Building Bazley's bound for ¹A₁, ³B₂ and ¹B₂ in two electrons on three charges 3/2 (isosceles triangle with apex angle 90°, R = 1 bohr)

Two electrons move in the continuum around fixed point charges: X(1) and X(3) are each a distance R from X(2), at an angle of 90°, where R = 1. In atomic units Ĥ = h₁ + h₂ + 1/r₁₂, with h = −∇²/2 − (3/2)/r_X(1) − (3/2)/r_X(2) − (3/2)/r_X(3). Energies omit the Coulomb energy among the centres, 2·(9/4)/1 + (9/4)/1.414 ≈ 6.091. The point group is C2v, with X(1) at (0, 0.71, −0.24), X(2) at (0, 0, 0.47) and X(3) at (0, −0.71, −0.24). In each of the sectors ¹A₁ (totally symmetric), ³B₂ (transforming like y) and ¹B₂, the levels are E₀ ≤ E₁ ≤ …, with each multiplet counted once. Which configurations carry the lower bound on E₀?

Bounds are rounded outwards (lower ones down, upper ones up). Gaps and percentages come from the printed numbers.

The states of h below −0.47 are counted by the eigenvalues above 1 of its Birman–Schwinger kernel. Expanding that in 1518 Sturmians, with a bound on the rest, shows that eigenvalue number 31 is at most 0.959, so there are only 30: 13×a₁ + 7×b₂ + 7×b₁ + 3×a₂. Gaussian orbitals |i⟩ approximate those, and 5×a₁ + 2×b₂ + a₂ + 2×b₁ more, marked °, allow for correlation. Bounds on their residuals prove h ≥ Σ eᵢ|i⟩⟨i| − 0.47(1 − P), where P projects on all 40. These are the main ones used below, with their radius about the centre of charge, their mean inverse distance from each kind of centre (which shows where they sit) and their e:

orbital | √⟨r²⟩ | ⟨1/r_X(1)⟩ | ⟨1/r_X(2)⟩ | e
1a₁ | 0.863 | 1.24 | 1.59 | −4.305
1b₂ | 1.23 | 1.27 | 0.89 | −2.761
2a₁ | 1.35 | 0.88 | 1.18 | −2.324
3a₁ | 2.2 | 0.56 | 0.66 | −1.595
4a₁ | 2.3 | 0.61 | 0.55 | −1.239
2b₂ | 2.5 | 0.54 | 0.53 | −1.192
3b₂ | 2.9 | 0.49 | 0.43 | −1.119
7a₁ | 4.4 | 0.31 | 0.35 | −0.820
8a₁ | 4.7 | 0.32 | 0.30 | −0.680
7b₂ | 5.4 | 0.27 | 0.25 | −0.625
13a₁ | 7.2 | 0.20 | 0.21 | −0.498
14a₁° | 2.8 | 1.07 | 0.78 | −0.294
9b₂° | 2.6 | 1.08 | 0.83 | −0.125
17a₁° | 3.1 | 0.78 | 1.01 | 0.026

Without repulsion a configuration has its bare energy, the sum of its e. A state with an electron outside P is only known to lie above −4.305 − 0.47 = −4.775, a ceiling on every bound from these orbitals. Bazley's projection restores part of the repulsion: by Cauchy–Schwarz, 1/r₁₂ is at least the operator that is (Q r₁₂ Q)⁻¹ on a set Q of configurations and 0 elsewhere, so that replacement lowers every level. A bound is set either by an eigenvalue of the matrix inside Q or by something left outside. Q starts from the lowest configuration. Each later step adds the lowest one outside if that holds the bound down, and otherwise the one that gains most at that step. The first few give a certificate: with their bare energies D on a diagonal and a rounded matrix M ≥ Q r₁₂ Q, completing squares in D + M⁻¹ − x leaves as many negative ones as there are eigenvalues below x. That is done with the exact M⁻¹ and shown rounded, without terms under 0.0005, and rounding M and x can leave it a little below the table's row for the same configurations. The conclusions use each table's last row, and not these short certificates.

¹A₁ has 18·19/2 (a₁⊗a₁) + 9·10/2 (b₂⊗b₂) + 9·10/2 (b₁⊗b₁) + 4·5/2 (a₂⊗a₂) = 271 configurations. From above, 256 correlated Gaussians give −7.5213, which leaves 1.0887 to recover from bare (1a₁)².

added to Q | its bare energy | bound set by | E₀ ≥ | recovered
(1a₁)² | −4.305 − 4.305 = −8.610 | Q's matrix | −7.710 | 82.7%
1a₁ 3a₁ | −4.305 − 1.595 = −5.900 | Q's matrix | −7.685 | 85.0%
(1b₂)² | −2.761 − 2.761 = −5.522 | Q's matrix | −7.667 | 86.6%
1a₁ 17a₁° | −4.305 + 0.026 = −4.279 | Q's matrix | −7.656 | 87.6%
1a₁ 7a₁ | −4.305 − 0.820 = −5.125 | Q's matrix | −7.647 | 88.5%
1a₁ 13a₁ | −4.305 − 0.498 = −4.803 | Q's matrix | −7.637 | 89.4%
(2a₁)² | −2.324 − 2.324 = −4.648 | Q's matrix | −7.628 | 90.2%
all 271 |  | Q's matrix | −7.573 | 95.3%

For the first three, with x = −7.669:

rows of M | rows of M⁻¹, to four decimals | diagonal of D + M⁻¹ − x
1.111  −0.288  −0.219 | 0.9535  0.1147  0.1202 | 0.0125
−0.288  2.202  0.183 | 0.1147  0.4724  −0.0393 | 2.2414
−0.219  0.183  1.562 | 0.1202  −0.0393  0.6617 | 2.8087

The quadratic form is about 2.809(v₃ + 0.043v₁ − 0.014v₂)² + 2.241(v₂ + 0.052v₁)² + 0.0013v₁². Outside Q nothing is below 1a₁ 2a₁ at −6.629, so E₀ ≥ −7.669, against the table's −7.667.

³B₂ has 18·9 (a₁⊗b₂) + 9·4 (b₁⊗a₂) = 198 configurations. From above, 256 correlated Gaussians give −6.3678, which leaves 0.6982 to recover from bare 1a₁ 1b₂.

added to Q | its bare energy | bound set by | E₀ ≥ | recovered
1a₁ 1b₂ | −4.305 − 2.761 = −7.066 | Q's matrix | −6.444 | 89.1%
1b₂ 3a₁ | −2.761 − 1.595 = −4.356 | Q's matrix | −6.432 | 90.8%
1a₁ 3b₂ | −4.305 − 1.119 = −5.424 | Q's matrix | −6.427 | 91.5%
1a₁ 9b₂° | −4.305 − 0.125 = −4.430 | Q's matrix | −6.422 | 92.2%
1a₁ 7b₂ | −4.305 − 0.625 = −4.930 | Q's matrix | −6.419 | 92.7%
1b₂ 17a₁° | −2.761 + 0.026 = −2.735 | Q's matrix | −6.415 | 93.2%
1b₂ 7a₁ | −2.761 − 0.820 = −3.581 | Q's matrix | −6.412 | 93.7%
all 198 |  | Q's matrix | −6.383 | 97.8%

For the first three, with x = −6.428:

rows of M | rows of M⁻¹, to four decimals | diagonal of D + M⁻¹ − x
1.607  −0.301  −0.231 | 0.6430  0.0742  0.0471 | 0.0050
−0.301  2.497  0.175 | 0.0742  0.4108  −0.0190 | 2.4828
−0.231  0.175  2.875 | 0.0471  −0.0190  0.3528 | 1.3568

The quadratic form is about 2.483(v₂ + 0.030v₁ − 0.008v₃)² + 1.357(v₃ + 0.035v₁)² + 0.0011v₁². Outside Q nothing is below 1a₁ 2b₂ at −5.497, so E₀ ≥ −6.428, against the table's −6.427.

¹B₂ has 18·9 (a₁⊗b₂) + 9·4 (b₁⊗a₂) = 198 configurations. From above, 256 correlated Gaussians give −6.0368, which leaves 1.0292 to recover from bare 1a₁ 1b₂.

added to Q | its bare energy | bound set by | E₀ ≥ | recovered
1a₁ 1b₂ | −4.305 − 2.761 = −7.066 | Q's matrix | −6.210 | 83.2%
1a₁ 3b₂ | −4.305 − 1.119 = −5.424 | Q's matrix | −6.194 | 84.7%
1a₁ 9b₂° | −4.305 − 0.125 = −4.430 | Q's matrix | −6.175 | 86.6%
1a₁ 7b₂ | −4.305 − 0.625 = −4.930 | Q's matrix | −6.163 | 87.7%
1b₂ 4a₁ | −2.761 − 1.239 = −4.000 | Q's matrix | −6.156 | 88.4%
1b₂ 14a₁° | −2.761 − 0.294 = −3.055 | Q's matrix | −6.151 | 88.9%
1b₂ 8a₁ | −2.761 − 0.680 = −3.441 | Q's matrix | −6.146 | 89.4%
all 198 |  | Q's matrix | −6.094 | 94.4%

For the first three, with x = −6.177:

rows of M | rows of M⁻¹, to four decimals | diagonal of D + M⁻¹ − x
1.169  −0.300  −0.225 | 0.9072  0.1129  0.1182 | 0.0182
−0.300  2.856  −0.425 | 0.1129  0.3749  0.0866 | 1.1279
−0.225  −0.425  2.132 | 0.1182  0.0866  0.4988 | 2.2458

The quadratic form is about 2.246(v₃ + 0.053v₁ + 0.039v₂)² + 1.125(v₂ + 0.096v₁)² + 0.0015v₁². Outside Q nothing is below 1a₁ 2b₂ at −5.497, so E₀ ≥ −6.177, against the table's −6.175.

Taking out of the full Q every configuration with an orbital of one symmetry lowers the bounds by:

orbitals | ¹A₁ | ³B₂ | ¹B₂
a₁ | 1.037 (to bare (1a₁)²) | 0.683 (to bare 1a₁ 1b₂) | 0.972 (to bare 1a₁ 1b₂)
b₂ | 0.033 | 0.683 (to bare 1a₁ 1b₂) | 0.972 (to bare 1a₁ 1b₂)
b₁ | 0.014 | 0.003 | 0.011
a₂ | 0.001 | 0.003 | 0.011

The full bounds took 28 s. In the vector that attains each (uncertified), the slack comes from the projected repulsion and from replacing h by e. Those two parts reach from the unrounded bound up to that vector's own true energy, and so need not add up to the gap to the Gaussians' upper bound. That gap is also given relative to the ionization energy (the ion's ground energy, from a separate trial function, less this level's upper bound: −4.302 + 7.521 = 3.219 for ¹A₁, −4.302 + 6.367 = 2.065 for ³B₂, −4.302 + 6.036 = 1.734 for ¹B₂).

sector | leading weights | true − projected repulsion | ⟨h₁ + h₂⟩ − bare | gap
¹A₁ | (1a₁)² 0.983, 1a₁ 3a₁ 0.0069, (1b₂)² 0.0035 | 1.0327 − 0.9826 = 0.0501 | 0.0081 | 0.0517 (1.6%)
³B₂ | 1a₁ 1b₂ 0.991, 1a₁ 3b₂ 0.0026, 1b₂ 3a₁ 0.0017 | 0.6709 − 0.6630 = 0.0079 | 0.0083 | 0.0152 (0.74%)
¹B₂ | 1a₁ 1b₂ 0.964, 1a₁ 3b₂ 0.017, 1a₁ 9b₂° 0.0050 | 0.9516 − 0.8980 = 0.0536 | 0.0145 | 0.0572 (3.3%)